Young-diagram inequalities for the SU(4) dimerized J₁–J₂ chain

For each n ∈ ℤ, the sites aₙ and bₙ have four states (colours), P swaps two sites, and

H = Σₙ [−4 P(aₙ, bₙ) + 8 P(bₙ, aₙ₊₁) + P(aₙ, aₙ₊₁) + P(bₙ, bₙ₊₁)].

Bound the ground-state energy per cell, e, in exact rationals.

Bounds and percentage ranges are rounded outwards (lower ends down, upper ends up). The gap and percentages come from the printed bounds.

Averaged over n, let x = ⟨P(aₙ, bₙ)⟩, y = ⟨P(bₙ, aₙ₊₁)⟩ and z = ⟨P(aₙ, aₙ₊₁) + P(bₙ, bₙ₊₁)⟩/2, so that e = −4x + 8y + 2z. A block here is two groups of sites, with one coupling inside each and one between them. The sum P(A) of all swaps in a group equals Σ(column − row) over the boxes of its Young diagram, which has at most four rows and is written by row lengths. The swaps across are P(A; B) = P(A ∪ B) − P(A) − P(B), and α⊗β → γ gives the diagrams of A, B and A ∪ B. A block's lowest level, averaged over its images under the lattice's symmetries, is a linear inequality on the means, and a linear program combines these.

Single bonds give x ≤ 1, y ≥ −1 and z ≥ −1, so e ≥ −4 − 8 − 2 = −14.

Blocks of three sites:
- 2P(a₁, b₁; a₂) − P(a₁, b₁) is least for [11]⊗[1] → [111], at 2(−3 + 1) − (−1) = −3, tied with [2]⊗[1] → [21], so −x + 2y + 2z ≥ −3 (the last optimum had −5).
Then e = −3x + (−x + 2y + 2z) + 6y ≥ −3 − 3 − 6 = −12. An optimal point is x = 1, y = −1, z = 0. Such blocks of four, five or six gain nothing in x, y and z alone.

All two-group blocks of up to six among seven consecutive sites (ordered a₁, b₁, a₂, …), with 9 unknowns, stay at −12.

From above, take products of antisymmetrized blocks. A swap is −1 inside one, and between blocks its mean is the chance of equal colours. Periods of 1, 2, 3 and 4 cells were searched.
- Single sites, repeated every two cells: give colour 1 to a₁, b₁ and colour 2 to a₂, b₂. Then x = 1, y = 0 and z = 0, so e ≤ −4.
- Pairs, repeated every cell: antisymmetrize b₁a₂ in colours {1, 2}. Then x = 1/2, y = −1 and z = 1/2, so e ≤ −9.
- Up to four sites: nothing lower was found.

Numerically, weighted clusters of 8 sites certify e ≥ −10.088 (6 s), and a matrix-product state of bond dimension 32 certifies e ≤ −9.775 (2 s). The gap between the rational bounds −12 and −9 is 3.00, about 27% of the best upper bound's depth below the infinite-temperature energy of 1.5. By the numerical bounds, the rational lower bound's own error is 63 to 75% of that gap.

The matrix-product state has x = 0.7324, y = −0.9133 and z = 0.2303 (uncertified). Its excess over −12 is the sum of each inequality's slack times its multiplier:

inequality | slack | multiplier | product
x ≤ 1 | 0.2676 | 3 | 0.8028
−x + 2y + 2z ≥ −3 | 0.9016 | 1 | 0.9016
y ≥ −1 | 0.0867 | 6 | 0.5202

These products, from the rounded means, add up to 2.2246.

With coupling J on the z bonds, e = −4x + 8y + 2Jz. The inequalities above give:

J | optimal x, y, z | e ≥
0 to 4 | 1, −1, 0 | −12
4 to 32 | −1/3, −2/3, −1 | −4 − 2J